The zero-point energy of springs on a graph of six sites and eight bonds

Each site has a position x and a momentum p = −i∂/∂x. Enclose the lowest eigenvalue E₀ of
  (a) 2H = Σ pᵢ² + x₁² + 4x₂² + x₃² + x₄² + x₅² + 3x₆² + (x₁ − x₂)² + (x₁ − x₃)² + 2(x₁ − x₄)² + (x₂ − x₃)² + (x₂ − x₄)² + 2(x₃ − x₄)² + (x₄ − x₅)² + (x₅ − x₆)²
  (b) 2H = Σ pᵢ² + x₁² + x₂² + x₃² + x₄² + x₅² + x₆² + 4(x₁ − x₂)² + 4(x₁ − x₃)² + 4(x₁ − x₄)² + 4(x₂ − x₃)² + 4(x₂ − x₄)² + 4(x₃ − x₄)² + 4(x₄ − x₅)² + 4(x₅ − x₆)²

Bounds are rounded outwards (lower ones down, upper ones up), and the rounded matrix W has its diagonal lowered where the proof needs it. Percentages come from the rounded numbers as printed.

(a) The potential is xᵀKx/2, with K = [[5, −1, −1, −2, 0, 0], [−1, 7, −1, −1, 0, 0], [−1, −1, 5, −2, 0, 0], [−2, −1, −2, 7, −1, 0], [0, 0, 0, −1, 3, −1], [0, 0, 0, 0, −1, 4]]. Dropping the springs gives E₀ ≥ 3 + √3/2 ≥ 3.8660, and a product of Gaussians gives E₀ ≤ ½Σ√Kᵢᵢ = 1 + √3/2 + √5 + √7 ≤ 6.7479. The exact answer is ½ tr √K, so let W be a rounded, symmetric √K. With A = ∇ + Wx and R = K − W², 2H = A†·A + ΣWᵢᵢ + xᵀRx. If R is diagonally dominant then R ⪰ 0, and ½ tr W is a lower bound. The energy of the state exp(−xᵀWx/2) exceeds that by ¼ tr(RW⁻¹), which is at most (tr R)/(4w) if W ⪰ w > 0.

Take W = [[2, −0.2, −0.3, −0.5, 0, 0], [−0.2, 2.4, −0.2, −0.2, 0, 0], [−0.3, −0.2, 2, −0.5, 0, 0], [−0.5, −0.2, −0.5, 2.4, −0.2, 0], [0, 0, 0, −0.2, 1.5, −0.3], [0, 0, 0, 0, −0.3, 1.9]].
Then R = [[0.62, −0.28, −0.09, 0.01, −0.1, 0], [−0.28, 1.12, −0.28, −0.24, −0.04, 0], [−0.09, −0.28, 0.62, 0.01, −0.1, 0], [0.01, −0.24, 0.01, 0.66, −0.22, −0.06], [−0.1, −0.04, −0.1, −0.22, 0.62, 0.02], [0, 0, 0, −0.06, 0.02, 0.3]], whose diagonal dominates by 0.14, 0.28, 0.14, 0.12, 0.14, 0.22. So E₀ ≥ 6.1. Gershgorin's discs give w = 1, and E₀ ≤ 6.1 + 3.94/(4·1) = 7.085, which does not improve on the earlier upper bound.

Take W = [[2.12, −0.24, −0.3, −0.48, −0.04, 0], [−0.24, 2.58, −0.24, −0.24, −0.02, 0], [−0.3, −0.24, 2.12, −0.48, −0.04, 0], [−0.48, −0.24, −0.48, 2.5, −0.24, −0.02], [−0.04, −0.02, −0.04, −0.24, 1.66, −0.28], [0, 0, 0, −0.02, −0.28, 1.94]].
Then R = [[0.126, −0.06, −0.0176, 0.0064, 0.0192, −0.0208], [−0.06, 0.1704, −0.06, −0.016, 0.008, −0.0104], [−0.0176, −0.06, 0.126, 0.0064, 0.0192, −0.0208], [0.0064, −0.016, 0.0064, 0.1736, −0.0504, 0.0216], [0.0192, 0.008, 0.0192, −0.0504, 0.1048, 0.0032], [−0.0208, −0.0104, −0.0208, 0.0216, 0.0032, 0.1576]], whose diagonal dominates by 0.002, 0.016, 0.002, 0.0728, 0.0048, 0.0808. So E₀ ≥ 6.46. Gershgorin's discs give w = 1.04, and E₀ ≤ 6.46 + 0.8584/(4·1.04) = 6933/1040 ≤ 6.6664.

Hence 6.46 ≤ E₀ ≤ 6.6664, a gap of 7.4% of the upper bound on what the springs add (6.6664 − 3.866 = 2.8004). Numerically (uncertified) E₀ ≈ 6.5610, so the upper bound has 51% of the slack.

(b) Now K = [[13, −4, −4, −4, 0, 0], [−4, 13, −4, −4, 0, 0], [−4, −4, 13, −4, 0, 0], [−4, −4, −4, 17, −4, 0], [0, 0, 0, −4, 9, −4], [0, 0, 0, 0, −4, 5]]. Without springs, E₀ ≥ 3, and a product of Gaussians gives E₀ ≤ ½Σ√Kᵢᵢ = 3/2 + √5/2 + 3√13/2 + √17/2 ≤ 10.0880.

Keeping only the diagonal and the bonds, take W = [[3.2, −0.8, −0.8, −0.7, 0, 0], [−0.8, 3.2, −0.8, −0.7, 0, 0], [−0.8, −0.8, 3.2, −0.7, 0, 0], [−0.7, −0.7, −0.7, 3.6, −0.6, 0], [0, 0, 0, −0.6, 2.3, −0.8], [0, 0, 0, 0, −0.8, 1.7]].
Then R = [[0.99, −0.01, −0.01, −0.36, −0.42, 0], [−0.01, 0.99, −0.01, −0.36, −0.42, 0], [−0.01, −0.01, 0.99, −0.36, −0.42, 0], [−0.36, −0.36, −0.36, 2.21, −0.46, −0.48], [−0.42, −0.42, −0.42, −0.46, 2.71, −0.8], [0, 0, 0, −0.48, −0.8, 1.47]], whose diagonal dominates by 0.19, 0.19, 0.19, 0.19, 0.19, 0.19. So E₀ ≥ 8.6. Gershgorin's discs give w = 0.9, and E₀ ≤ 8.6 + 9.36/(4·0.9) = 11.2, which does not improve on the earlier upper bound.

Take W = [[3.34, −0.76, −0.76, −0.7, −0.1, −0.04], [−0.76, 3.34, −0.76, −0.7, −0.1, −0.04], [−0.76, −0.76, 3.34, −0.7, −0.1, −0.04], [−0.7, −0.7, −0.7, 3.82, −0.64, −0.1], [−0.1, −0.1, −0.1, −0.64, 2.76, −0.84], [−0.04, −0.04, −0.04, −0.1, −0.84, 2.04]].
Then R = [[0.1876, −0.0024, −0.0024, −0.12, −0.0236, 0.0004], [−0.0024, 0.1876, −0.0024, −0.12, −0.0236, 0.0004], [−0.0024, −0.0024, 0.1876, −0.12, −0.0236, 0.0004], [−0.12, −0.12, −0.12, 0.518, −0.0828, −0.0356], [−0.0236, −0.0236, −0.0236, −0.0828, 0.2372, −0.044], [0.0004, 0.0004, 0.0004, −0.0356, −0.044, 0.118]], whose diagonal dominates by 0.0388, 0.0388, 0.0388, 0.0396, 0.0396, 0.0372. So E₀ ≥ 9.32. Gershgorin's discs give w = 0.98, and E₀ ≤ 9.32 + 1.436/(4·0.98) ≤ 9.6864.

Hence 9.32 ≤ E₀ ≤ 9.6864, a gap of 5.5% of the upper bound on what the springs add (9.6864 − 3 = 6.6864). Numerically E₀ ≈ 9.4274, so the upper bound has 71% of the slack.